Three electrons in a tilted box with a barrier, in one dimension

Three electrons (ħ = m = 1) move in the continuum between hard walls at x = ±8, in the potential v(x) = 0.05x + 4χ[−0.5, 0.5], where χ is 1 on its interval and 0 elsewhere. They have the softened Coulomb repulsion w(r) = 1/√(r² + 0.25). E is the lowest doublet, and E′ the lowest quartet.

Bounds, including those on w, one-electron levels and Onsager's cost, are rounded outwards (lower ones down, upper ones up). Gaps come from the printed numbers.

The lowest one-electron levels are:
orbital | free wavenumber | energy to first order in v | certified at least
1 | (1/16)π | 0.019 + 0.498 | −0.144
2 | (1/8)π | 0.077 + 0.006 | 0.121
3 | (3/16)π | 0.173 + 0.486 | 0.263
4 | (1/4)π | 0.308 + 0.025 | 0.515
5 | (5/16)π | 0.482 + 0.462 | 0.530
Dropping w gives E ≥ −2 × 0.144 + 0.121 = −0.167, and w ≥ w(16) ≥ 0.062 for each of three pairs raises that to 0.019.

Onsager: w is positive definite, so the three electrons with countercharges 0.6, 0.6 and 0.5 at −6, −2.75 and 3.75 have energy ≥ 0, self-terms included. In place of their repulsion, v gains 0.6w(|x + 6|) + 0.6w(|x + 2.75|) + 0.5w(|x − 3.75|), at a cost of ½(3 + 0.6² + 0.6² + 0.5²)w(0) + 0.36w(3.25) + 0.3w(6.5) + 0.3w(9.75) ≤ 4.157. The new levels give E ≥ 2 × 0.832 + 0.861 − 4.157 = −1.632, worse than dropping w.

A preliminary trial state gives E ≤ 0.85. Bazley's inequality w ≥ P[P(w + c)⁻¹P]⁻¹P − c holds for any projection P and shift c > 0. If P keeps the orbital products with energy under the cutoff 0.85 + 3c, all others stay at or above 0.85, and a finite matrix gives the bound. Projected singly, the pairs in the orbitals (1,1,2), even or odd under exchange, would trade means for harmonic means:
pair | number | ⟨w⟩ | 1/⟨1/(w + 0.15)⟩ − 0.15
(1,1) even | 1 | 0.893 | 0.655
(1,2) odd | 1.5 | 0.671 − 0.274 ≈ 0.397 | 0.347
(1,2) even | 0.5 | 0.671 + 0.274 ≈ 0.945 | 0.693
First order is about −0.167 + 0.893 + 1.5 × 0.397 + 0.5 × 0.945 ≈ 1.794. The cutoff 1.3 keeps 49 doublets and gives 0.842. The best trial state's main configurations in the first eight orbitals have these uncertified weights.
orbitals | energy | in that matrix's lowest state | in the best trial state
(1,1,3) | −2 × 0.144 + 0.263 = −0.025 | 0.6492 | 0.6212
(2,2,3) | 2 × 0.121 + 0.263 = 0.505 | 0.1737 | 0.1887
(1,3,4) | −0.144 + 0.263 + 0.515 = 0.634 | 0.0634 | 0.0678
(1,2,3) | −0.144 + 0.121 + 0.263 = 0.240 | 0.0531 | 0.0578
(1,1,5) | −2 × 0.144 + 0.530 = 0.242 | 0.0190 | 0.0183
(1,3,5) | −0.144 + 0.263 + 0.530 = 0.649 | 0.0139 | 0.0150
(2,2,5) | 2 × 0.121 + 0.530 = 0.772 | 0.0057 | 0.0063
all others | – | 0.0220 | 0.0249

Rayleigh–Ritz gives upper bounds, and gaps are relative to w's effect, 1.01.
c | cutoff | states | lower | upper | gap | time
0.15 | 1.3 | 49 | 0.8422 | 0.8483 | 0.60% | 30 ms
0.5 | 2.35 | 142 | 0.8443 | 0.8470 | 0.27% | 40 ms
1 | 3.85 | 342 | 0.84544 | 0.84633 | 0.088% | 80 ms
2 | 6.85 | 892 | 0.84585 | 0.84615 | 0.030% | 0.41 s
So 0.84585 ≤ E ≤ 0.84615. The trial state has ⟨Σw⟩ ≈ 0.671 and largest natural occupations 1.543, 1.000, 0.441, 0.016.

The same method encloses the other state.
state | bound without w | main orbitals and weight | lower | upper | minus E
lowest quartet | 0.240 | (1,2,3), 92% | 0.882224 | 0.882271 | [0.036074, 0.036421]

Other repulsions give:
w | E | E′ − E
0.1/√(r² + 0.25) | [0.02624, 0.02656] | [0.28269, 0.28306]
0.25/√(r² + 0.25) | [0.24391, 0.24452] | [0.16499, 0.16566]
0.5/√(r² + 0.25) | [0.47268, 0.47362] | [0.09846, 0.09947]
1.5/√(r² + 0.25) | [1.16063, 1.16081] | [0.01460, 0.01494]